29 free fermions in a decomino

· A B · ·
C D E F G
H I · J ·

A to J are unit squares. Spinless fermions fill the lowest 29 levels λₙ of the continuum −∇² in their union, which has hard walls. Bound each level and the total energy. Do these levels obey Pólya's conjecture?

Bounds are rounded outwards (lower ones down, upper ones up), and the levels' ratios to Pólya's bound are rounded down. Gaps and percentages come from the printed bounds.

With area 10, the Li–Yau bound on the sum is 2π×29²/10 ≥ 528.4. Cutting the region into rectangles, and freeing each side that isn't entirely wall, lowers every level. A rectangle's levels are π² times the sum of (half-waves/length)² along x and y:

piece | size | hard on | levels/π²
AB | 2×1 | left, right, top | (1/2)² + (1/2)² = 1/2; 1 + (1/2)² = 5/4; (1/2)² + (3/2)² = 5/2; (3/2)² + (1/2)² = 5/2; 1 + (3/2)² = 13/4; too high: 2² + (1/2)² = 17/4
CDHI | 2×2 | left, bottom | (1/4)² + (1/4)² = 1/8; (1/4)² + (3/4)² = 5/8; (3/4)² + (1/4)² = 5/8; (3/4)² + (3/4)² = 9/8; (1/4)² + (5/4)² = 13/8; (5/4)² + (1/4)² = 13/8; (3/4)² + (5/4)² = 17/8; (5/4)² + (3/4)² = 17/8; (1/4)² + (7/4)² = 25/8; (5/4)² + (5/4)² = 25/8; (7/4)² + (1/4)² = 25/8; (3/4)² + (7/4)² = 29/8; (7/4)² + (3/4)² = 29/8; too high: (5/4)² + (7/4)² = 37/8
E | 1×1 | bottom | 0 + (1/2)² = 1/4; 1 + (1/2)² = 5/4; 0 + (3/2)² = 9/4; 1 + (3/2)² = 13/4; too high: 2² + (1/2)² = 17/4
F | 1×1 | top | 0 + (1/2)² = 1/4; 1 + (1/2)² = 5/4; 0 + (3/2)² = 9/4; 1 + (3/2)² = 13/4; too high: 2² + (1/2)² = 17/4
G | 1×1 | right, bottom, top | (1/2)² + 1 = 5/4; (3/2)² + 1 = 13/4; too high: (1/2)² + 2² = 17/4
J | 1×1 | left, right, bottom | 1 + (1/2)² = 5/4; 1 + (3/2)² = 13/4; too high: 2² + (1/2)² = 17/4

Hard partitions raise every level:

piece | size | levels/π²
AB | 2×1 | (1/2)² + 1 = 5/4; 1 + 1 = 2; (3/2)² + 1 = 13/4; (1/2)² + 2² = 17/4; 1 + 2² = 5; 2² + 1 = 5; too high: (3/2)² + 2² = 25/4
CDHI | 2×2 | (1/2)² + (1/2)² = 1/2; (1/2)² + 1 = 5/4; 1 + (1/2)² = 5/4; 1 + 1 = 2; (1/2)² + (3/2)² = 5/2; (3/2)² + (1/2)² = 5/2; 1 + (3/2)² = 13/4; (3/2)² + 1 = 13/4; (1/2)² + 2² = 17/4; 2² + (1/2)² = 17/4; (3/2)² + (3/2)² = 9/2; 1 + 2² = 5; 2² + 1 = 5; too high: (3/2)² + 2² = 25/4
EFG | 3×1 | (1/3)² + 1 = 10/9; (2/3)² + 1 = 13/9; 1 + 1 = 2; (4/3)² + 1 = 25/9; (5/3)² + 1 = 34/9; (1/3)² + 2² = 37/9; (2/3)² + 2² = 40/9; 1 + 2² = 5; 2² + 1 = 5; too high: (4/3)² + 2² = 52/9
J | 1×1 | 1 + 1 = 2; 1 + 2² = 5; 2² + 1 = 5; too high: 2² + 2² = 8

Crouzeix–Raviart levels μₙ on triangles of diameter at most h give 1/λₙ ≤ 1/μₙ + (0.1893h)² (Liu). This proves λ₃₃ ≥ 51.2, which lets the Lehmann–Goerisch method turn 32 piecewise polynomial Ritz functions into lower bounds. Level by level, there are four lower bounds and two upper ones:

n | ≥ cut | ≥ enclosing 5×3 box | ≥ Liu | ≥ Lehmann | ≤ Ritz | ≤ partitioned
1 | 1.23 | 1.49 | 3.60 | 3.6274 | 3.6275 | 4.94
2 | 2.46 | 2.67 | 5.54 | 5.5643 | 5.5644 | 10.97
3 | 2.46 | 4.64 | 7.95 | 8.0547 | 8.0548 | 12.34
4 | 4.93 | 4.78 | 10.44 | 10.5264 | 10.5266 | 12.34
5 | 6.16 | 5.96 | 11.05 | 11.1354 | 11.1356 | 12.34
6 | 6.16 | 7.41 | 12.24 | 12.3196 | 12.3197 | 14.26
7 | 11.10 | 7.93 | 14.73 | 14.8399 | 14.8400 | 19.74
8 | 12.33 | 10.26 | 15.32 | 15.4177 | 15.4178 | 19.74
9 | 12.33 | 10.70 | 16.53 | 16.6671 | 16.6673 | 19.74
10 | 12.33 | 10.96 | 19.60 | 19.7392 | 19.7393 | 19.74
11 | 12.33 | 11.44 | 20.70 | 20.9539 | 20.9541 | 24.68
12 | 12.33 | 13.42 | 21.69 | 21.9316 | 21.9318 | 24.68
13 | 16.03 | 14.25 | 23.97 | 24.2568 | 24.2569 | 27.42
14 | 16.03 | 15.30 | 25.73 | 26.0579 | 26.0581 | 32.08
15 | 20.97 | 16.18 | 26.14 | 26.4922 | 26.4924 | 32.08
16 | 20.97 | 17.94 | 28.80 | 29.1584 | 29.1587 | 32.08
17 | 22.20 | 18.59 | 29.16 | 29.5291 | 29.5294 | 37.29
18 | 22.20 | 19.12 | 30.41 | 30.7963 | 30.7969 | 40.58
19 | 24.67 | 19.73 | 32.97 | 33.4366 | 33.4374 | 41.95
20 | 24.67 | 20.44 | 33.99 | 34.5125 | 34.5135 | 41.95
21 | 30.84 | 21.09 | 37.57 | 38.2183 | 38.2202 | 41.95
22 | 30.84 | 23.73 | 38.35 | 39.2158 | 39.2177 | 43.87
23 | 30.84 | 23.86 | 39.10 | 39.9131 | 39.9157 | 44.42
24 | 32.07 | 24.08 | 40.30 | 41.0979 | 41.1007 | 49.35
25 | 32.07 | 26.36 | 41.49 | 42.3373 | 42.3405 | 49.35
26 | 32.07 | 27.41 | 44.03 | 44.8711 | 44.8784 | 49.35
27 | 32.07 | 27.81 | 44.35 | 45.2282 | 45.2353 | 49.35
28 | 32.07 | 28.99 | 44.48 | 45.3337 | 45.3410 | 49.35
29 | 35.77 | 29.21 | 45.48 | 46.2794 | 46.2953 | 49.35

Below, bracketing sums the cut and partitioned columns, and the finer Liu row and the last row sum theirs. The other rows are separate runs. Rows with a polynomial degree use Lehmann–Goerisch and Ritz, on meshes that are plain or graded towards the re-entrant corners. Liu's totals are compared with the last upper bound.

method | size | total ≥ | total ≤ | gap/upper | time
bracketing | 6 and 4 pieces | 552 | 908 | 39% | –
Liu, h = 0.35 | 444 edges | 632.2 | – | 19% | 80 ms
Liu, h = 0.088 | 7536 edges | 765.7 | – | 1.5% | 1.7 s
degree 2 | 125 functions | no bound, as Ritz value 32 is 57.32 | 841.6 | – | 20 ms
degree 3 | 307 functions | 716 | 785 | 8.8% | 80 ms
degree 3, graded | 817 functions | 739 | 782 | 5.5% | 0.2 s
degree 5, graded | 3811 functions | 777.511 | 777.567 | 0.0072% | 0.5 s

Pólya's λₙ ≥ 4πn/10 holds for all 29: in order, the levels are at least 2.88, 2.21, 2.13, 2.09, 1.77, 1.63, 1.68, 1.53, 1.47, 1.57, 1.51, 1.45, 1.48, 1.48, 1.40, 1.45, 1.38, 1.36, 1.40, 1.37, 1.44, 1.41, 1.38, 1.36, 1.34, 1.37, 1.33, 1.28, 1.26 times as high. Summed, it would give 546.6, or 70% of the last upper bound.